Weighted cluster bounds for the Hubbard model on a chain with four-rings and five sites per cell at n = 4/5

Spin-½ electrons move on an infinite one-dimensional lattice with sites A, B, C, D and E in each cell. Each cell's bonds, with the far end's cell offset in brackets, are of two types:
  α: A–C, B–C, E–A(1), E–B(1)
  β: A–D, B–D, D–E, D–C(1)
Coordination numbers are 3 for A, B, C and E, and 4 for D.

  H = −Σ_bonds t T_ij + Σ_sites U d_i,

with T_ij = Σ_σ (c†_iσ c_jσ + h.c.), n_i = n_i↑ + n_i↓ and d_i = n_i↑ n_i↓. Here t = 1 and U = 4. There are n = 4/5 electrons per site, or 4 per cell, and e is the ground-state energy per site. How well do clusters of 2 to 8 sites, and stars, bound e from below?

Bounds are rounded outwards (lower ones down, upper ones up), and levels are rounded down unless marked “about”. Unless stated otherwise, gaps and percentages come from the printed numbers.

Single bonds. Sharing each site's terms equally among its bonds writes H − μ Σ n_i, with μ = −1.4, as a sum of two-site operators h.
  α, 4 per cell (1 = A, 2 = C): h = −T_12 + (4/3)(d_1 + d_2) + (7/15)(n_1 + n_2). Its covalent and even ionic singlets form [[14/15, −2], [−2, 34/15]]. With N = 0 to 4 electrons the lowest levels are 0, −8/15, 1.6 − (2/3)√10 ≥ −0.5082, 26/15 and 68/15.
  β, 4 per cell (1 = A, 2 = D): h = −T_12 + (4/3) d_1 + d_2 + (7/15) n_1 + 0.35 n_2. Its covalent and two ionic singlets form [[49/60, −√2, −√2], [−√2, 34/15, 0], [−√2, 0, 1.7]]. The levels are 0, −0.5934, −0.6942, 41/30 and 119/30.
A cell has ⟨Σ n_i⟩ = 4, so e ≥ [4 × (−0.5334) + 4 × (−0.6942) − 1.4 × 4]/5 ≥ −2.1021.

Stars. Give each site its own terms, with μ = 1, and half of each of its bonds. Its neighbours then enter through a single orbital 2, with hopping ½√(Σt²).
  A, B, C and E: Σt² = 3 × 1², so h = −√0.75 T_12 + 4 d_1 − n_1, with lowest levels 0, −1.5, −2.0862, 0.5 − √3 ≥ −1.2321 and 2 for N = 0 to 4.
  D: Σt² = 4 × 1², so h = −T_12 + 4 d_1 − n_1, with lowest levels 0, −0.5 − 0.5√5 ≥ −1.6181, −2.3235, 0.5 − 0.5√13 ≥ −1.3028 and 2 for N = 0 to 4.
So e ≥ [4 × (−2.0862) − 2.3235 + 1 × 4]/5 ≥ −1.3337.

Upper bounds come from trial states. Uncorrelated sites, filled at random so as to minimize just the on-site terms, have energy 0. A Hartree–Fock state in a doubled cell (local spins up to 0.37, a net spin of 0.08 per site, densities that differ by up to 0.29 on equivalent sites) gives e ≤ −0.7590. Matrix-product states of bond dimension 16, 40 and 100 give e ≤ −0.8392, −0.8465 and −0.8478. A gap is the distance from a lower bound to −0.8478, relative to the energy 0.8478 gained over the uncorrelated sites.

Anderson's clusters. Averaging a ground state over the lattice's symmetries keeps its energy and gives equivalent terms equal means. The equivalent sites are A ~ B ~ C ~ E. So if a cluster operator h has the same total coefficient, for each type of term, as one cell of H − μ Σ n_i, then 5e − 4μ = ⟨h⟩, which is at least the lowest level λ of h over all sectors of particle number and Sᶻ. Each bound has its own best μ, and a cluster's means refer to a mixture of the lowest states of h with the right density. The table gives the lower bound on e when each total is shared equally, and when the shares are optimized. Sites are named by position, so B1 is site B of cell 1.
row | sites | shape | bonds | largest sector | equal weights | optimized | gap | seconds
(a) | A0 C0 D0 | path | 1α 1β | 9 | −1.7471 | −1.7168 | 103% | <0.1
(b) | A0 B0 C0 D0 | 4-ring | 2α 2β | 36 | −1.1991 | −1.1990 | 41% | <0.1
(c) | D0 E0 A1 B1 | star | 2α 1β | 36 | −1.5739 | −1.4520 | 71% | 0.1
(d) | D0 E0 A1 B1 C1 | three 4-rings | 4α 2β | 100 | −1.0838 | −1.0159 | 20% | 0.1
(e) | D0 E0 A1 B1 C1 D1 | five 4-rings | 4α 4β | 400 | −0.9667 | −0.9667 | 14% | 0.2
(f) | A0 D0 E0 A1 B1 C1 D1 | five 4-rings, one dangling site | 4α 5β | 1225 | −0.9874 | −0.9392 | 11% | 1
(g) | A0 B0 C0 D0 E0 A1 B1 C1 | four 4-rings | 6α 4β | 4900 | −1.0060 | −0.9560 | 13% | 4
(h) | A0 B0 D0 E0 A1 B1 C1 D1 | five 4-rings, two dangling sites | 4α 6β | 4900 | −0.9789 | −0.9137 | 7.8% | 4
With equal weights (f), (g) and (h) each lose to some smaller cluster. Optimized, (f) with 7 sites beats every equal-weight row.

Number the sites as listed, from 1. Row (a) has bonds α 12, β 13. Its optimized weights, at μ = 0.83, round to
  h = −4 T_12 − 4 T_13 + 11.68 d_1 + 4.32 d_2 + 4 d_3 − 1.86 n_1 − 1.46 n_2 − 0.83 n_3.
With 0, 1, 2, … electrons the lowest levels are about 0.00, −7.18, −11.905, −11.903, −9.65, −1.32, 11.70. The proved minimum gives e ≥ [−11.9046 + 0.83 × 4]/5 ≥ −1.7170. A separate certificate, not shown, has less rounded coefficients, and its own minimum over all particle numbers gives −1.7168.

Row (c) has bonds α 23 24, β 12. Its optimized weights, at μ = 0.82, round to
  h = −4(T_23 + T_24)/2 − 4 T_12 + 14.91 d_2 + 1.09(d_3 + d_4)/2 + 4 d_1 − 2.71 n_2 − 0.57(n_3 + n_4)/2 − 0.82 n_1.
The levels are about 0.00, −6.69, −10.31, −10.540, −10.537, −10.31, −9.52, −2.42, 11.80. The proved minimum gives e ≥ [−10.5404 + 0.82 × 4]/5 ≥ −1.4521. A separate certificate with less rounded coefficients gives −1.4520.

Row (d) has bonds α 23 24 35 45, β 12 15. Its optimized weights, at μ = 0.75, round to
  h = −4(T_23 + T_24 + T_35 + T_45)/4 − 4(T_12 + T_15)/2 + 14.66(d_2 + d_5)/2 + 1.34(d_3 + d_4)/2 + 4 d_1 − 2.71(n_2 + n_5)/2 − 0.29(n_3 + n_4)/2 − 0.75 n_1.
The levels are about 0.00, −4.45, −7.98, −8.080, −8.079, −8.079, −7.62, −6.54, −2.76, 4.36, 12.50. The proved minimum gives e ≥ [−8.0805 + 0.75 × 4]/5 = −1.0161. A separate certificate with less rounded coefficients gives −1.0159.

Row (h) has bonds α 45 46 57 67, β 13 23 34 37 58 68. In its certificate, at μ = 0.66, h is the sum over rows of the coefficient times the average of the operators.
operators | equal share | mean at equal shares (uncertified) | optimized coefficient, rounded
T_ij on β bonds, total −4:
  T_13, T_23 | 1/3 | 0.98 | −0.72
  T_34, T_37 | 1/3 | 0.57 | −2.13
  T_58, T_68 | 1/3 | 0.74 | −1.15
d_i on A, B, C and E, total 16:
  d_1, d_2 | 1/3 | 0.02 | 0.58
  d_4, d_7 | 1/3 | 0.08 | 8.73
  d_5, d_6 | 1/3 | 0.06 | 6.69
d_i on D, total 4:
  d_3 | 1/2 | 0.10 | 3.08
  d_8 | 1/2 | 0.04 | 0.92
n_i on A, B, C and E, total −2.64:
  n_1, n_2 | 1/3 | 0.81 | −0.07
  n_4, n_7 | 1/3 | 0.91 | −1.49
  n_5, n_6 | 1/3 | 0.71 | −1.08
n_i on D, total −0.66:
  n_3 | 1/2 | 0.81 | −0.47
  n_8 | 1/2 | 0.71 | −0.19
The terms that leave no choice add −4(T_45 + T_46 + T_57 + T_67)/4.
The levels are about 0.00, −3.22, −5.96, −6.72, −7.205, −7.212, −7.210, −7.206, −7.12, −6.89, −6.44, −5.30, −2.93, −0.34, 2.41, 7.64, 13.40. The proved minimum gives e ≥ [−7.2120 + 0.66 × 4]/5 = −0.9144. A separate certificate with less rounded coefficients gives −0.9137. Equal weights let ⟨T_13⟩ exceed ⟨T_34⟩ by 0.41, and the optimum brings both to about 0.80.

Reweighting (h) gains 0.0652, or 50% of its gap at equal weights. By the unrounded bounds of separate runs, reweighting only T_ij gives 23% of that gain, only d_i gives 17% and only n_i gives 2%. Reweighting all but T_ij gives 40%, all but d_i gives 29% and all but n_i gives 44%.

The gap 0.0659 of (h) splits among the terms of H by the difference of their uncertified means:
term | coefficient per site | mean in the bound | in the best trial state | part of the gap
T_ij on α bonds | −0.8 | 0.640 | 0.627 | 0.010
T_ij on β bonds | −0.8 | 0.797 | 0.706 | 0.073
d_i on A, B, C and E | 3.2 | 0.054 | 0.052 | −0.006
d_i on D | 0.8 | 0.078 | 0.064 | −0.011

Result: −0.9137 ≤ e ≤ −0.8478, a gap of 7.8%. The lower bound comes from the separate certificate for row (h). The best mean-field energy found, −0.7590, is too high by 0.0888 to 0.1547.